The vorticity at which a superconducting disc nucleates in a non-uniform field

The linearized Ginzburg–Landau operator H = (−i∇ − A)² + 4r² acts on the continuum disc r < 1, with ∂ψ/∂r = 0 at r = 1. The field is B = 10 + 8r², so A_φ = 5r + 2r³. Which angular factor e^(imφ) has the lowest level E, and what is E?

Bounds are rounded outwards (lower ones down, upper ones up). Gaps come from the printed numbers.

The enclosed flux is Φ = 5r² + 2r⁴ quanta, and sector m has the potential (m − Φ)²/r² + 4r². Since 0 ≤ Φ ≤ 7, any m < 0 or m > 7 has a higher potential everywhere than the nearer of those two, and can't be lowest. Put x = r² and write the radial function as r^|m| f(x). For f > 0 obeying the boundary conditions, a sector's lowest level lies within the range of Hf/f (Barta). When its numerator and denominator are expanded in x^j(1 − x)^(n − j), with n the larger degree, Hf/f is a weighted mean of the ratios of their coefficients. Numerical solutions suggest separating the sectors at 10.42.

m = 4: Hf = −4x f″ − 20f′ − (40 − 13x − 20x² − 4x³)f, with f′(1) = −2f(1).
  f = 147 − 369x + 426x² − 280x³ + 109x⁴ − 23x⁵ + 2x⁶, f′ = −369 + 852x − 840x² + 436x³ − 115x⁴ + 12x⁵,
  Hf/f = (1500 − 3777x + 4623x² − 4006x³ + 3184x⁴ − 2039x⁵ + 681x⁶ + 2x⁷ − 52x⁸ + 8x⁹)/(147 − 369x + 426x² − 280x³ + 109x⁴ − 23x⁵ + 2x⁶).
The ratios are 1500/147 ≈ 10.20, 9723/954 ≈ 10.19, 28407/2766 ≈ 10.27, 48599/4718 ≈ 10.30, 53719/5233 ≈ 10.27, 40206/3924 ≈ 10.25, 20538/1994 ≈ 10.30, 6888/664 ≈ 10.37, 1368/132 ≈ 10.36, 124/12 ≈ 10.33, all below 10.42.

m = 0: Hf = −4x f″ − 4f′ + (29x + 20x² + 4x³)f, with f′(1) = 0.
  f = 11 − 30x + 35x² − 20x³ + 5x⁴, f′ = −30 + 70x − 60x² + 20x³,
  Hf/f = (120 − 241x + 70x² + 139x³ − 115x⁵ + 20x⁶ + 20x⁷)/(11 − 30x + 35x² − 20x³ + 5x⁴).
The ratios are 120/11 ≈ 10.91, 599/47 ≈ 12.74, 1144/86 ≈ 13.30, 1074/90 ≈ 11.93, 636/60 ≈ 10.60, 324/26 ≈ 12.46, 90/7 ≈ 12.86, 13/1 ≈ 13.00, all above 10.42.

m = 1: Hf = −4x f″ − 8f′ − (10 − 25x − 20x² − 4x³)f, with f′(1) = −½f(1).
  f = 21 − 55x + 62x² − 34x³ + 8x⁴, f′ = −55 + 124x − 102x² + 32x³,
  Hf/f = (230 − 413x + 57x² + 234x³ + 90x⁴ − 232x⁵ + 24x⁶ + 32x⁷)/(21 − 55x + 62x² − 34x³ + 8x⁴).
The ratios are 230/21 ≈ 10.95, 1197/92 ≈ 13.01, 2409/173 ≈ 13.92, 2374/186 ≈ 12.76, 1386/127 ≈ 10.91, 647/56 ≈ 11.55, 183/15 ≈ 12.20, 22/2 ≈ 11.00, all above 10.42.

m = 2: Hf = −4x f″ − 12f′ − (20 − 21x − 20x² − 4x³)f, with f′(1) = −f(1).
  f = 10 − 26x + 31x² − 20x³ + 7x⁴ − x⁵, f′ = −26 + 62x − 60x² + 28x³ − 5x⁴,
  Hf/f = (112 − 262x + 234x² − 101x³ + 96x⁴ − 109x⁵ + 39x⁶ + 8x⁷ − 4x⁸)/(10 − 26x + 31x² − 20x³ + 7x⁴ − x⁵).
The ratios are 112/10 ≈ 11.20, 634/54 ≈ 11.74, 1536/129 ≈ 11.91, 2073/180 ≈ 11.52, 1771/162 ≈ 10.93, 1047/97 ≈ 10.79, 422/38 ≈ 11.11, 104/9 ≈ 11.56, 13/1 ≈ 13.00, all above 10.42.

m = 3: Hf = −4x f″ − 16f′ − (30 − 17x − 20x² − 4x³)f, with f′(1) = −(3/2)f(1).
  f = 171 − 433x + 513x² − 350x³ + 146x⁴ − 35x⁵ + 4x⁶, f′ = −433 + 1026x − 1050x² + 584x³ − 175x⁴ + 24x⁵,
  Hf/f = (1798 − 4623x + 5869x² − 5107x³ + 3798x⁴ − 2280x⁵ + 805x⁶ − 48x⁷ − 60x⁸ + 16x⁹)/(171 − 433x + 513x² − 350x³ + 146x⁴ − 35x⁵ + 4x⁶).
The ratios are 1798/171 ≈ 10.51, 11559/1106 ≈ 10.45, 33613/3205 ≈ 10.49, 57564/5481 ≈ 10.50, 64065/6117 ≈ 10.47, 48458/4636 ≈ 10.45, 25084/2395 ≈ 10.47, 8595/817 ≈ 10.52, 1768/168 ≈ 10.52, 168/16 ≈ 10.50, all above 10.42.

m = 5: Hf = −4x f″ − 24f′ − (50 − 9x − 20x² − 4x³)f, with f′(1) = −(5/2)f(1).
  f = 30 − 77x + 90x² − 60x³ + 23x⁴ − 4x⁵, f′ = −77 + 180x − 180x² + 92x³ − 20x⁴,
  Hf/f = (348 − 920x + 1167x² − 922x³ + 602x⁴ − 433x⁵ + 184x⁶ + 12x⁷ − 16x⁸)/(30 − 77x + 90x² − 60x³ + 23x⁴ − 4x⁵).
The ratios are 348/30 ≈ 11.60, 1864/163 ≈ 11.44, 4471/391 ≈ 11.43, 6248/543 ≈ 11.51, 5657/478 ≈ 11.83, 3383/273 ≈ 12.39, 1206/99 ≈ 12.18, 225/21 ≈ 10.71, 22/2 ≈ 11.00, all above 10.42.

m = 6: Hf = −4x f″ − 28f′ − (60 − 5x − 20x² − 4x³)f, with f′(1) = −3f(1).
  f = 19 − 48x + 50x² − 25x³ + 5x⁴, f′ = −48 + 100x − 75x² + 20x³,
  Hf/f = (204 − 225x − 160x² + 66x³ + 383x⁴ − 275x⁵ + 20x⁷)/(19 − 48x + 50x² − 25x³ + 5x⁴).
The ratios are 204/19 ≈ 10.74, 1203/85 ≈ 14.15, 2774/161 ≈ 17.23, 3031/170 ≈ 17.83, 1687/110 ≈ 15.34, 579/44 ≈ 13.16, 141/10 ≈ 14.10, 13/1 ≈ 13.00, all above 10.42.

m = 7: Hf = −4x f″ − 32f′ − (70 − x − 20x² − 4x³)f, with f′(1) = −(7/2)f(1).
  f = 46 − 120x + 129x² − 67x³ + 14x⁴, f′ = −120 + 258x − 201x² + 56x³,
  Hf/f = (620 − 842x − 190x² + 139x³ + 1053x⁴ − 810x⁵ + 12x⁶ + 56x⁷)/(46 − 120x + 129x² − 67x³ + 14x⁴).
The ratios are 620/46 ≈ 13.48, 3498/202 ≈ 17.32, 7778/375 ≈ 20.74, 8259/388 ≈ 21.29, 4569/246 ≈ 18.57, 1673/96 ≈ 17.43, 445/21 ≈ 21.19, 38/2 ≈ 19.00, all above 10.42.

So the ground state has m = 4. Polynomials fitted to flatten Hf/f about the numerical energies, checked exactly, for it and for m = 3, which lies about 0.183 higher:
degree | E ≥ | E ≤ | m = 3 level ≥ | ≤ | E's gap/splitting | seconds
3 | 4.8 | 14.2 | 5.4 | 13.9 | 51 | 0.01
4 | 9.7 | 10.9 | 9.96 | 10.96 | 6.6 | 0.02
6 | 10.3020 | 10.3114 | 10.4853 | 10.4932 | 0.051 | 0.02
8 | 10.306593 | 10.306660 | 10.489139 | 10.489222 | 3.7e-4 | 0.03
11 | 10.306626105 | 10.306626142 | 10.489180294 | 10.489180355 | 2.0e-7 | 0.05

The candidate sectors' lowest levels are about 11.713 (m = 0), 12.277 (m = 1), 11.512 (m = 2), 10.4892 (m = 3), 10.3066 (m = 4), 11.560 (m = 5), 14.537 (m = 6) and 19.384 (m = 7).

The lowest sector as B is scaled:
factor | m | lower | upper
0.3 | 0 | 3.4498 | 3.4499
0.55 | 1 | 5.9551 | 5.9552
0.85 | 3 | 8.8142 | 8.8143
1 | 4 | 10.3066 | 10.3067
1.1 | 4 | 11.2133 | 11.2134